A parabolic quantum dot with Dresselhaus coupling in a magnetic field

An electron in the continuum plane has H = ½π² + 4.5r² + 0.75(σ_xπ_x − σ_yπ_y), with π = p + 1.25(−y, x) for a field B = 2.5, Pauli matrices σ and ħ = m = e = 1. Enclose E, the second level with J = L_z − σ_z/2 = −3/2.

Bounds, including intermediate ones, are rounded outwards (lower ones down, upper ones up). Relative gaps and percentages come from the printed numbers.

The Fock–Darwin frequencies are Ω = √(9 + 1.5625) = 3.25 and Ω ± B/2 = 4.5 and 2. With n₊ and n₋ circular quanta, L_z = n₊ − n₋ and the energy is 3.25 + 4.5n₊ + 2n₋. The coupling raises n₊ while turning ↓ to ↑, with the squared element (0.75·4.5)²(n₊ + 1)/3.25 = (729/208)(n₊ + 1), and raises n₋ while turning ↑ to ↓, with (9/13)(n₋ + 1). The sector is a chain with energies aᵢ and bonds bᵢ from i to i + 1:
i | n₊, n₋, spin | aᵢ | bᵢ²
0 | 0, 1, ↑ | 5.25 | 18/13
1 | 0, 2, ↓ | 7.25 | 729/208
2 | 1, 2, ↑ | 11.75 | 27/13
3 | 1, 3, ↓ | 13.75 | 729/104
4 | 2, 3, ↑ | 18.25 | 36/13
5 | 2, 4, ↓ | 20.25 | 2187/208
6 | 3, 4, ↑ | 24.75 | 45/13
7 | 3, 5, ↓ | 26.75 | 729/52

Cutting the chain gives upper bounds. For lower bounds, Cauchy–Schwarz trades each bond b of the tail for shifts −w and −b²/w of its two sites. If the tail then stays above ε, there are at most as many levels below ε as negative pivots dᵢ = aᵢ − ε − bᵢ²/dᵢ₊₁.

Keep 3 sites, with w alternating between 0.35 and 0.66 from b₂ on. Site 3 becomes 13.75 − 0.66 − (27/13)/0.35 ≥ 7.155, and site 4 becomes 18.25 − 0.35 − (729/104)/0.66 ≥ 7.279. Every two sites these rise by 4.5 and 1.2. At ε = 7.152:
  d₂ = 4.598 − 0.35 ≈ 4.248
  d₁ = 0.098 − (729/208)/4.248 ≈ −0.72705
  d₀ = −1.902 + (18/13)/0.72705 ≈ 0.0024
With one negative pivot, E ≥ 7.152. The plain cut at ε = 7.194 has
  d₂ = 4.556
  d₁ = 0.056 − (729/208)/4.556 ≈ −0.71327
  d₀ = −1.944 + (18/13)/0.71327 ≈ −0.0028
With two negative pivots, E ≤ 7.194.

Keep 6 sites, with w alternating between 0.61 and 0.19 from b₅ on. Site 6 becomes 24.75 − 0.19 − (2187/208)/0.61 ≥ 7.3232408, and site 7 becomes 26.75 − 0.61 − (45/13)/0.19 ≥ 7.9213765. Every two sites these rise by 0.75 and 2.9. At ε = 7.1527248:
  d₅ = 13.0972752 − 0.61 ≈ 12.4872752
  d₄ = 11.0972752 − (36/13)/12.4872752 ≈ 10.87551099
  d₃ = 6.5972752 − (729/104)/10.87551099 ≈ 5.952743151
  d₂ = 4.5972752 − (27/13)/5.952743151 ≈ 4.248373354
  d₁ = 0.0972752 − (729/208)/4.248373354 ≈ −0.727701185
  d₀ = −1.9027248 + (18/13)/0.727701185 ≈ 0.00000040
With one negative pivot, E ≥ 7.1527248. The plain cut at ε = 7.1527293 has
  d₅ = 13.0972707
  d₄ = 11.0972707 − (36/13)/13.0972707 ≈ 10.88583498697
  d₃ = 6.5972707 − (729/104)/10.88583498697 ≈ 5.9533499173
  d₂ = 4.5972707 − (27/13)/5.9533499173 ≈ 4.2484044137
  d₁ = 0.0972707 − (729/208)/4.2484044137 ≈ −0.7276996538
  d₀ = −1.9027293 + (18/13)/0.7276996538 ≈ −0.000000094
With two negative pivots, E ≤ 7.1527293.

In exact arithmetic, with gaps relative to the oscillator energy 3.25:
sites | first w | lower | upper | relative gap | seconds
2 | 0.83 | 7.14 | 7.80 | 0.20 | 0.04
3 | 0.35 | 7.152 | 7.194 | 0.013 | 0.04
4 | 0.65 | 7.1526 | 7.1569 | 0.0013 | 0.04
5 | 0.23 | 7.152721 | 7.152817 | 3.0e-5 | 0.04
6 | 0.61 | 7.1527248 | 7.1527293 | 1.4e-6 | 0.04
8 | 0.59 | 7.1527249438 | 7.1527249453 | 4.6e-10 | 0.04

The eigenstate's weights on sites 0 to 5 are about 0.2407, 0.6294, 0.1222, 0.0072, 4.2e-4 and 7.5e-6 (uncertified). They give ⟨σ_z⟩ ≈ −0.273. Second-order perturbation theory from site 1 gives 7.25 + (18/13)/2 − (729/208)/4.5 ≈ 7.1635, which is above the best upper bound by 0.33% of 3.25.

The lowest level at six values of J:
J | without the coupling | lower | upper
3/2 | 7.75 | 6.50755 | 6.50756
1/2 | 3.25 | 2.56064 | 2.56065
−1/2 | 3.25 | 2.87607 | 2.87608
−3/2 | 5.25 | 4.60287 | 4.60288
−5/2 | 7.25 | 6.37635 | 6.37636
−7/2 | 9.25 | 8.17837 | 8.17838
Of these, J = 1/2 is the lowest. Any other J has n₊ ≥ 2 or n₋ ≥ 4, so its quanta carry at least 8. Completing squares with a share 0.3 of that energy absorbs the coupling, and leaves at least 3.25 + 0.7·8 + min(−(81/104)/0.3, −(9/26)/0.3) ≥ 6.253, so J = 1/2 is the ground state.